Ising asymmetric ladder, with J₁, J₂, J₃, J₄, J₅ and h

Each cell of an infinite asymmetric ladder has spins a and b, each ±1. A prime marks a spin of the previous cell. The energy is the sum over cells of w = J₁ab + J₂aa′ + J₃bb′ + J₄ab′ + J₅aba′b′ − h(a + b). Bound the least energy per cell, E₀, over all sequences, for (J₁, J₂, J₃, J₄, J₅, h) = (4, 6, 4, −4, 3, 9), (4, 5, 3, −2, 1, 8) and (1, −2, 1, 2, 2, 5).

Write a cell (a, b) as U = ++, X = +−, Y = −+ or D = −−. A sequence is a walk v → v′ on 4 states, the last cell, and w(x) is the cost of appending x. For any function u, u(v′) − u(v) telescopes, so E₀ ≥ min [w + u(v′) − u(v)] over all steps. Any cycle's mean cost is an upper bound, and the best u reaches the minimum mean cycle.

For (4, 6, 4, −4, 3, 9), no step is cheaper than appending U to Y, so E₀ ≥ 4 − 6 + 4 − 4 − 3 − 18 = −23. Let fₖ(v) = min [w + fₖ₋₁(v′)], with f₀ = 0, be the least cost of k steps from v.

v | w(U) | w(X) | w(Y) | w(D) | f₁ | f₂ | f₃ | f₄
U | −5 | −9 | −5 | 19 | −9 | −28 | −47 | −58
X | −11 | 13 | −15 | 13 | −15 | −38 | −47 | −68
Y | −23 | −15 | 13 | 25 | −23 | −32 | −53 | −70
D | −17 | −5 | −9 | 31 | −17 | −32 | −45 | −64

Cutting the walk into free pieces of k steps gives E₀ ≥ min fₖ/k = −23, −19, −53/3, −35/2. Karp's algorithm finds the cycle (UXY), which gives E₀ ≤ −47/3, leaving gaps of 16%, 7.1%, 4.3%, 3.9%. Gaps are relative to the full range of the energy per cell, from the minimum to the maximum mean cycle, 140/3. Take u = min [fₖ + (47/3)k] over k = 0 to 4. Then no excess Δ = w + u(v′) − u(v) + 47/3 is negative:

v | u | Δ(U) | Δ(X) | Δ(Y) | Δ(D)
U | 0 | 32/3 | 0 | 10/3 | 100/3
X | −20/3 | 34/3 | 86/3 | 0 | 34
Y | −22/3 | 0 | 4/3 | 86/3 | 140/3
D | −4/3 | 0 | 16/3 | 2/3 | 140/3

Δ vanishes along Y → U → X → Y, which repeats (UXY), so E₀ = (3J₄ − J₁ − J₂ − J₃ − J₅ − 2h)/3 = −47/3. No other cycle ties. A cheapest fault, …(UXY) XY (UXY)…, pays 4/3 on Y → X. Now vary J₄ alone. As E₀ is concave, certificates at the crossings and limits (not shown) prove the whole table.

a ground state | E₀ | range
(UXY) | (3J₄ − 35)/3 | J₄ ≤ −7/3
(UY) | −14 | −7/3 ≤ J₄ ≤ 7
(UYX) | (−35 − J₄)/3 | 7 ≤ J₄ ≤ 13
(UD) | −3 − J₄ | J₄ ≥ 13

For (4, 5, 3, −2, 1, 8), no step is cheaper than appending U to Y, so E₀ ≥ 4 − 5 + 3 − 2 − 1 − 16 = −17.

v | w(U) | w(X) | w(Y) | w(D) | f₁ | f₂ | f₃ | f₄
U | −5 | −5 | −5 | 15 | −5 | −22 | −35 | −48
X | −9 | 7 | −13 | 15 | −13 | −30 | −39 | −56
Y | −17 | −13 | 7 | 23 | −17 | −26 | −43 | −52
D | −17 | −5 | −5 | 27 | −17 | −22 | −39 | −52

So E₀ ≥ min fₖ/k = −17, −15, −43/3, −14. Karp's algorithm finds the cycle (XY), which gives E₀ ≤ −13, leaving gaps of 10%, 5.0%, 3.3%, 2.5%. Gaps are relative to the full range, 40. Take u = min [fₖ + 13k] over k = 0 to 4. Then no excess Δ = w + u(v′) − u(v) + 13 is negative:

v | u | Δ(U) | Δ(X) | Δ(Y) | Δ(D)
U | 0 | 8 | 4 | 4 | 24
X | −4 | 8 | 20 | 0 | 28
Y | −4 | 0 | 0 | 20 | 36
D | −4 | 0 | 8 | 8 | 40

Δ vanishes along Y → X → Y, which repeats (XY), so E₀ = J₄ + J₅ − J₁ − J₂ − J₃ = −13. No other cycle ties. A cheapest fault, …(XY) UY (XY)…, pays 4 on U → Y. Now vary h ≥ 0 alone.

a ground state | E₀ | range
(XY) | −13 | 0 ≤ h ≤ 10
(UY) | −3 − h | 10 ≤ h ≤ 14
(U) | 11 − 2h | h ≥ 14

For (1, −2, 1, 2, 2, 5), no step is cheaper than appending U to X, so E₀ ≥ 1 − 2 − 1 − 2 − 2 − 10 = −16.

v | w(U) | w(X) | w(Y) | w(D) | f₁ | f₂ | f₃ | f₄
U | −6 | −4 | −2 | 12 | −6 | −20 | −26 | −40
X | −16 | −2 | 4 | 14 | −16 | −22 | −36 | −42
Y | −6 | 4 | −2 | 4 | −6 | −12 | −26 | −32
D | −8 | −2 | −4 | 14 | −8 | −18 | −28 | −38

So E₀ ≥ min fₖ/k = −16, −11, −12, −21/2. Karp's algorithm finds the cycle (UX), which gives E₀ ≤ −10, leaving gaps of 25%, 4.2%, 8.3%, 2.1%. Gaps are relative to the full range, 24. Take u = min [fₖ + 10k] over k = 0 to 4. Then no excess Δ = w + u(v′) − u(v) + 10 is negative:

v | u | Δ(U) | Δ(X) | Δ(Y) | Δ(D)
U | 0 | 4 | 0 | 8 | 22
X | −6 | 0 | 8 | 20 | 30
Y | 0 | 4 | 8 | 8 | 14
D | 0 | 2 | 2 | 6 | 24

Δ vanishes along X → U → X, which repeats (UX), so E₀ = J₂ − J₃ − J₅ − h = −10. No other cycle ties. A cheapest fault, …(UX) UUX (UX)…, pays 4 on U → U. Now vary J₄ alone.

a ground state | E₀ | range
(U) | J₄ − 8 | J₄ ≤ −2
(UX) | −10 | −2 ≤ J₄ ≤ 8
(UYDX) | −2 − J₄ | J₄ ≥ 8